The Neumann gap of a dodecomino

· · · A ·
B C D E F
G H I · ·
J K L · ·

With ∂ψ/∂n = 0 on the boundary of these 12 unit squares, the continuum −∇² has λ₁ = 0. Bound λ₂. Refine the bounds with high-order elements.

Bounds are rounded outwards (lower ones down, upper ones up). Widths come from the printed bounds.

Let m be the mean of ψ on a square. Over adjacent pairs, Σ(m − m′)² ≤ ∫|∇ψ|², and the variance within the squares is at most ∫|∇ψ|²/π². Adding the variances between and within them gives 1/λ₂ ≤ 1/a + 1/π², where a is the gap of the squares' graph Laplacian.

Dropping GH, HI, JK and KL leaves a tree. Join every pair of squares by its path. By Cauchy–Schwarz, 12/a is at most the largest total length of the paths through one link.

link | smaller side | sizes | each side's summed distances to it | total length
CD | BCGHJK | 6, 6 | 9, 8 | 6×6 + 6×9 + 6×8 = 138
BC | BGJ | 3, 9 | 3, 17 | 3×9 + 9×3 + 3×17 = 105
DE | AEF | 3, 9 | 2, 18 | 3×9 + 9×2 + 3×18 = 99
BG | GJ | 2, 10 | 1, 26 | 2×10 + 10×1 + 2×26 = 82
CH | HK | 2, 10 | 1, 20 | 2×10 + 10×1 + 2×20 = 70
DI | IL | 2, 10 | 1, 20 | 2×10 + 10×1 + 2×20 = 70
GJ | J | 1, 11 | 0, 36 | 11 + 36 = 47
HK | K | 1, 11 | 0, 30 | 11 + 30 = 41
IL | L | 1, 11 | 0, 30 | 11 + 30 = 41
AE | A | 1, 11 | 0, 28 | 11 + 28 = 39
EF | F | 1, 11 | 0, 28 | 11 + 28 = 39

So a ≥ 2/23 and λ₂ ≥ 0.0861. The full Laplacian has the diagonal (1, 2, 3, 3, 3, 1, 3, 4, 3, 2, 3, 2). With 0.233 taken off it, the pivots are 0.767, 1.77, 2.20, 2.31, 1.03, −0.203, 2.07, 2.64, 2.75, 1.14, 0.997, 0.0038. Only F's is negative, so a > 0.233 and λ₂ ≥ 0.227. From above, try a bilinear ψ with these corner values:

  ·   ·   ·  18  17   ·
 −8  −6   0  12  18  21
 −9  −7  −2   5  18  21
−10  −9  −6  −5   ·   ·
−10 −10  −8  −7   ·   ·

Summed from A to L, ∫|∇ψ|² = (124 + 30 + 196 + 688 + 664 + 54 + 28 + 154 + 426 + 4 + 52 + 30)/6 = 1225/3, ∫ψ² = (9556 + 2040 + 604 + 844 + 6640 + 13716 + 2770 + 1372 + 348 + 3424 + 2476 + 1536)/36 = 22663/18 and ∫ψ = 1/4. Without its mean, ψ gives λ₂ ≤ 0.325. On triangles of diameter h, Crouzeix–Raviart elements with Liu's correction, and conforming linear ones, give these lower and upper bounds:

h | edges | lower | upper | width/upper | time
1 | 81 | 0.255 | 0.330 | 23% | 8 ms
1/2 | 306 | 0.276 | 0.306 | 9.8% | 10 ms
1/4 | 1188 | 0.284 | 0.296 | 4.1% | 30 ms
1/8 | 4680 | 0.2879 | 0.2924 | 1.5% | 0.2 s (also bounding λ₃ to λ₆)

The finest mesh also proves λ₃ ≥ ρ = 1.1. For a normalized trial state u of energy Λ < ρ and a field σ with div σ = −Λu and σ·n = 0 on the walls, let η² = ∫|σ − ∇u|². Lehmann–Goerisch gives 1/λ₂ ≤ 1/Λ + ρη²/(Λ²(ρ − Λ)).

degree | triangles | η² | lower | upper Λ | width/upper | time
2 | 48 | 0.0086 | 0.284 | 0.2962 | 4.1% | 10 ms
3 | 120, graded | 0.00011 | 0.29009 | 0.290242 | 0.052% | 30 ms
4 | 192, graded | 3.0×10⁻⁶ | 0.2901600 | 0.29016414 | 0.0014% | 50 ms